Freezing one spin at a time: a lower bound for an acyclic C₁₃H₁₅ anion in the Hubbard model

The neutral parent is C₁₃H₁₅, with the SMILES [CH2]C(=C)C(C=C)=CC(C=C)=CC=C. Its 13 carbons, numbered in that order, have one π orbital each, and the 12 bonds are 1–2–3, 4–5–6, 7–8–9–10, 11–12–13, 2–4, 4–7 and 8–11. The Hamiltonian is H = −t Σ hᵢⱼ + U Σ nᵢ↑nᵢ↓, where hᵢⱼ = Σσ (c†ᵢσ cⱼσ + h.c.) hops along a bond. Here t = 1 and U = 6, so energies are in units of t.

We bound E₀, the lowest energy of this finite lattice model with 14 π electrons, from below using only 13×13 matrices.

Bounds are rounded outwards (lower ones down, upper ones up), unless marked “about”. Gaps and percentages come from the printed numbers.

The Hückel levels are ±2.194, ±1.848, ±1.295, ±1.194, ±0.765, ±0.295 and 0, so 14 free electrons close a shell below a gap of 0.295. Minimizing the one-body part and the interaction separately gives about −9.18. From above, the best determinant found, which breaks spin symmetry with |n↑ − n↓| up to 0.94, gives 1.169 and a matrix-product state of bond dimension 200 gives E₀ ≤ −0.528, a correlation energy of 1.697.

Every multiplet has a state with seven electrons of each spin. Write H = H↑ + H↓, where H↑ has the up spins' one-body terms and half of the interaction. The down electrons don't move in H↑ (a Falicov–Kimball model), so its minimum is found by freezing them on seven atoms, raising those by 3, and filling the lowest seven levels. H↓ has the same minimum. There are 1,716 patterns, in 1,254 symmetry classes, and all were bounded in interval arithmetic in 0.09 s. These are the lowest eight and the highest two. A bond is cut if just one of its ends holds a frozen electron.

frozen on | equivalent patterns | bonds cut | moving electrons there | energy ≥
{2, 5, 7, 8, 9, 11, 13} | 1 | 9 | 1.53 | −1.0100
{2, 4, 5, 7, 9, 11, 13} | 1 | 9 | 1.53 | −0.9786
{2, 5, 7, 9, 11, 12, 13} | 1 | 10 | 1.56 | −0.9700
{2, 5, 7, 8, 9, 11, 12} | 1 | 8 | 1.50 | −0.9368
{2, 4, 5, 7, 8, 10, 12} | 1 | 8 | 1.51 | −0.9310
{2, 4, 5, 6, 8, 10, 12} | 1 | 9 | 1.54 | −0.9001
{2, 5, 7, 8, 9, 10, 12} | 1 | 9 | 1.52 | −0.8949
{2, 5, 7, 8, 10, 11, 12} | 1 | 9 | 1.53 | −0.8764
{1, 2, 3, 5, 6, 12, 13} | 1 | 3 | 1.52 | 0.5917
{1, 2, 3, 9, 10, 12, 13} | 1 | 3 | 1.46 | 0.6396

With {2, 5, 7, 8, 9, 11, 13} frozen, the filled levels are −1.053, −0.588, −0.429, −0.332, −0.113, 0 and 1.506, and the next is 3.033. Before rounding, the filled levels add up to the table's first energy, so E₀ ≥ 2×(−1.0100) = −2.0200. That closes 83% of the distance from −9.18 to the upper bound and leaves 88% of the correlation energy.

Nothing yet makes the frozen and the moving electrons share one density, as the two spins do at Sᶻ = 0 in any multiplet. Adding Σ wᵢ(nᵢ↑ − nᵢ↓) to H↑ and subtracting it from H↓ leaves H unchanged, and keeps the halves mirror images. A moving electron now pays wᵢ and a frozen one −wᵢ. The table gives mean densities per spin and atom for the pattern above, each rounded on its own, and tuned values of w, with w₁ = 0.

equivalent atoms | frozen | moving | trial state | w
1, 3 | 0 | 0.94 | 0.51 | 0
2 | 1 | 0.17 | 0.53 | −0.19
4 | 0 | 0.86 | 0.59 | −0.15
5 | 1 | 0.13 | 0.53 | −0.11
6 | 0 | 0.93 | 0.52 | −0.02
7 | 1 | 0.21 | 0.57 | −0.08
8 | 1 | 0.53 | 0.58 | −0.17
9 | 1 | 0.21 | 0.53 | −0.11
10 | 0 | 0.93 | 0.52 | −0.02
11 | 1 | 0.21 | 0.55 | −0.09
12 | 0 | 0.87 | 0.53 | −0.13
13 | 1 | 0.08 | 0.52 | −0.02

lowest patterns now | bonds cut | filled levels' sum ≥ | Σw over the pattern | energy ≥
{1, 4, 5, 6, 8, 10, 13} | 8 | −1.2127 | −0.49 | −0.7227
{2, 4, 5, 7, 10, 11, 13} | 8 | −1.3788 | −0.66 | −0.7188
{2, 4, 5, 7, 9, 11, 13} | 9 | −1.4674 | −0.75 | −0.7174
{1, 4, 6, 8, 9, 10, 12} | 9 | −1.3172 | −0.6 | −0.7172
{1, 4, 5, 6, 8, 10, 12} | 9 | −1.3170 | −0.6 | −0.7170
{2, 5, 7, 8, 9, 11, 13} | 9 | −1.4867 | −0.77 | −0.7167

So E₀ ≥ 2×(−0.7227) = −1.4454, and the gap shrinks by 39%, to 54% of the correlation energy. For other U and electron numbers N the same steps give:

U | N | a lowest pattern at w = 0 | bonds cut | E₀ ≥ | with tuned w | E₀ ≤ (determinant)
−4 | 14 | {1, 3, 4, 6, 8, 10, 12} | 12 | −36.014 | −35.798 | −33.573
0.5 | 14 | {2, 5, 7, 9, 11, 12, 13} | 10 | −13.528 | −13.377 | −13.245
2 | 14 | {2, 5, 7, 9, 11, 12, 13} | 10 | −9.484 | −9.074 | −7.829
4 | 14 | {2, 5, 7, 8, 9, 11, 13} | 9 | −5.338 | −4.808 | −2.434
8 | 14 | {2, 5, 7, 8, 9, 11, 13} | 9 | 0.852 | 1.410 | 4.012
16 | 14 | {2, 5, 7, 8, 9, 11, 12} | 8 | 10.465 | 10.923 | 13.139
6 | 12 | {1, 3, 4, 6, 10, 12} | 9 | −8.020 | −7.446 | −4.831
6 | 16 | {2, 4, 5, 7, 8, 9, 11, 12} | 5 | 7.446 | 8.569 | 11.556